Electrons at fillings 2/9, 2/5 and 3/5 of the n = 3 Landau level, near a stronger dielectric

Spin-polarized electrons on the infinite plane are confined to the n = 3 Landau level, with ν particles per flux quantum. Lengths are in magnetic lengths ℓ, and energies in e²/ℓ. A half-space with 3 times the host's permittivity begins at distance 0.8, which gives each unit charge an image −0.5. The pair potential is v(r) = 1/r − 0.5/√(r² + 2.56), with transform v̂(k) = 2π(1 − 0.5 exp(−1.6k))/k. The level's form factor is F = 1 − (3/2)x + (3/8)x² − (1/48)x³, with x = k². We bound ε, the least interaction energy per particle less the uniform mean field, in this projected model.

Bounds are rounded outwards: lower ones and their terms down, and upper ones (the trial states' energies) up. Gaps and percentages come from the printed numbers.

The guiding centres Rⱼ have a structure factor s = ⟨|Σⱼ exp(ik·Rⱼ)|²⟩/N ≥ 0, averaged over angles and without the mean density's peak. Write x = k² and [f] = ∫s f exp(−x/2) dx. A particle has on average aₘ = 2ν − 2(−1)ᵐ + [Lₘ] ≥ 0 partners of relative angular momentum m, with Laguerre's Lₘ(x). The statistics make aₘ = 0 for even m. Pairs of holes can't be negative in number either, so aₘ ≥ 8 − 4/ν for odd m. With U = (1 − (3/2)x + (3/8)x² − (1/48)x³)² v̂/(4π), ε = ε₀ + [U]/2, where ε₀ = −½∫U exp(−x/2) dx = −0.28306, rounded down. Since s ≥ 0, any W ≤ U has [W] ≤ [U]. A certificate is a W whose moment the constraints bound from below. Interval arithmetic proves each inequality for all x > 0.

Those are the pair constraints. For three-fermion operators O, ⟨O†O + OO†⟩ ≥ 0 gives matrix conditions on the same unknowns. T2 is for a pair with odd m and a hole with angular momentum j about it, up to some m + j. Its diagonal is aₘ/4 + [ψ] ≥ 1, where ψ = 2(i!/(i + l)!) xˡ Lᵢ⁽ˡ⁾(x)² exp(−x/2), i = min(m, j) and l = |m − j|. T1 is for three particles, up to some total angular momentum, and starts with 3a₁ + a₃ ≥ 16 − 16/(3ν).

ν = 2/9.
W = 0.0644L₀ + 0.0301L₂ + 0.0067L₃ + 0.0313L₄ + 0.0155L₅ + 0.047L₆ + 0.0094L₇ = 0.2044 − 0.6308x + 1.2954x²/2 − 1.5559x³/6 + 1.1428x⁴/24 − 0.4949x⁵/120 + 0.1128x⁶/720 − 0.0094x⁷/5040 ≤ U

x | 0.5 | 0.9 | 2 | 4.2 | 7 | 10 | 15
U | 0.0690 | 0.0018 | 0.1490 | 0.0125 | 0.5610 | 1.121 | 7.134
W | 0.0214 | 0.0012 | 0.0987 | 0.0121 | 0.4889 | 1.116 | 5.951

So [W] = 0.2824 − 0.4088ν + 0.0067a₃ + 0.0155a₅ + 0.0094a₇, and ε ≥ −0.28306 + 0.09577 = −0.18729.

ν = 2/5. Use T2 for m = 5 and j = 4, with ψ = (2/5)x(5 − 10x + 5x² − (5/6)x³ + (1/24)x⁴)² exp(−x/2). The optimum with pair constraints alone violates it, with a₅/4 + [ψ] = 0.598.
W = 0.0449L₀ + 0.0277L₂ + 0.0214L₄ + 0.007175L₅ + 0.0404L₆ + 0.005L₇ + 0.0071ψ = 0.146575 − 0.454275x + 0.93885x²/2 − 1.14035x³/6 + 0.838275x⁴/24 − 0.354575x⁵/120 + 0.0754x⁶/720 − 0.005x⁷/5040 + 0.0071ψ ≤ U

x | 0.5 | 0.8 | 2 | 4.7 | 7 | 10.2 | 15
U | 0.0690 | 0.0004 | 0.1490 | 0.0011 | 0.5610 | 1.060 | 7.134
W | 0.0166 | −0.0003 | 0.0682 | 0.0009 | 0.5033 | 1.058 | 7.102

So [W] = 0.25155 − 0.29315ν + 0.0054a₅ + 0.005a₇ + 0.0071(a₅/4 + [ψ] − 1), and ε ≥ −0.28306 + 0.06714 = −0.21592.

ν = 3/5. Use T2 for m = 5 and j = 4, with ψ = (2/5)x(5 − 10x + 5x² − (5/6)x³ + (1/24)x⁴)² exp(−x/2). The optimum with pair constraints alone violates it, with a₅/4 + [ψ] = 0.732.
W = 0.0449L₀ + 0.0277L₂ + 0.0214L₄ + 0.007175L₅ + 0.0404L₆ + 0.005L₇ + 0.0071ψ = 0.146575 − 0.454275x + 0.93885x²/2 − 1.14035x³/6 + 0.838275x⁴/24 − 0.354575x⁵/120 + 0.0754x⁶/720 − 0.005x⁷/5040 + 0.0071ψ ≤ U

x | 0.5 | 0.8 | 2 | 4.7 | 7 | 10.2 | 15
U | 0.0690 | 0.0004 | 0.1490 | 0.0011 | 0.5610 | 1.060 | 7.134
W | 0.0166 | −0.0003 | 0.0682 | 0.0009 | 0.5033 | 1.058 | 7.102

So [W] ≥ 0.08952 + 0.0054(a₅ − 4/3) + 0.005(a₇ − 4/3) + 0.0071(a₅/4 + [ψ] − 1), and ε ≥ −0.28306 + 0.04476 = −0.23830.

Upper bounds come from Hartree–Fock states. Uniform occupation gives νε₀, and each density wave adds its direct energy less its exchange.

State | ν = 2/9 | ν = 2/5 | ν = 3/5
uniform occupation | −0.0629 | −0.1132 | −0.1698
stripes | −0.1508 (period 7) | −0.1901 (period 7.2) | −0.2211 (period 7.2)
triangular Wigner crystal | −0.1379 | −0.1702 | −0.2078 (of holes)
triangular crystal of 2-particle bubbles | −0.1642 | −0.1734 | −0.2099 (of holes)
triangular crystal of 3-particle bubbles | −0.1517 | −0.1892 | −0.2205 (of holes)
triangular crystal of 4-particle bubbles | −0.1223 | −0.1917 | −0.2221 (of holes)
triangular crystal of 5-particle bubbles | – | −0.1849 | −0.2176 (of holes)

Optimized lower bounds follow, first from the pair constraints up to a given m, and last with one group of them left out.

Constraints | ν = 2/9 | ν = 2/5 | ν = 3/5 | Time
s ≥ 0 alone | −0.2831 | −0.2831 | −0.2831 | –
m ≤ 1 | −0.2831 | −0.2831 | −0.2831 | 0.05 s
m ≤ 3 | −0.2831 | −0.2831 | −0.2831 | 0.06 s
m ≤ 5 | −0.2831 | −0.2831 | −0.2831 | 0.06 s
m ≤ 7 | −0.1870 | −0.2169 | −0.2390 | 0.2 s
m ≤ 11 | −0.1789 | −0.2161 | −0.2384 | 0.1 s
m ≤ 15 | −0.1787 | −0.2161 | −0.2384 | 0.1 s
m ≤ 19 | −0.1786 | −0.2161 | −0.2384 | 0.2 s
pairs and T1 to 15 | −0.1786 | −0.2109 | −0.2350 | 0.3 s
pairs and T2 to 4 | −0.1786 | −0.2161 | −0.2384 | 0.2 s
pairs and T2 to 10 | −0.1779 | −0.2080 | −0.2330 | 0.8 s
pairs and T1 to 15 and T2 to 16 | −0.1773 | −0.2063 | −0.2319 | 1.5 s
m ≤ 19 without the statistics' zeros | −0.1788 | −0.2161 | −0.2384 | –
m ≤ 19 without aₘ ≥ 0 | −0.2018 | −0.2204 | −0.2384 | –
m ≤ 19 without hole pairs | – | – | −0.2413 | –

With gaps relative to the best trial state's gain over uniform occupation:
At ν = 2/9, −0.1773 ≤ ε ≤ −0.1642 (13%); T1 and T2 close 9.0% of the gap that pairs leave.
At ν = 2/5, −0.2063 ≤ ε ≤ −0.1917 (19%); T1 and T2 close 40% of the gap that pairs leave.
At ν = 3/5, −0.2319 ≤ ε ≤ −0.2221 (19%); T1 and T2 close 40% of the gap that pairs leave.

The first amplitudes at the relaxations' optima are uncertified, and 0 means under 0.0005.

m | 1 | 3 | 5 | 7
pseudopotential Vₘ | 0.193 | 0.171 | 0.160 | 0.133
ν = 2/9: aₘ with pair constraints | 0.86 | 0 | 0 | 0
with T1 and T2 | 0.95 | 0 | 0 | 0
in the best trial state | 1.00 | 0.02 | 0.12 | 0.41
ν = 2/5: aₘ with pair constraints | 2.03 | 0.84 | 0 | 0
with T1 and T2 | 1.75 | 1.03 | 0.52 | 0.29
in the best trial state | 1.82 | 1.04 | 0.90 | 1.04
ν = 3/5: aₘ with pair constraints | 2.69 | 1.89 | 1.33 | 1.33
with T1 and T2 | 2.50 | 2.02 | 1.68 | 1.53
in the best trial state | 2.55 | 2.03 | 1.93 | 2.02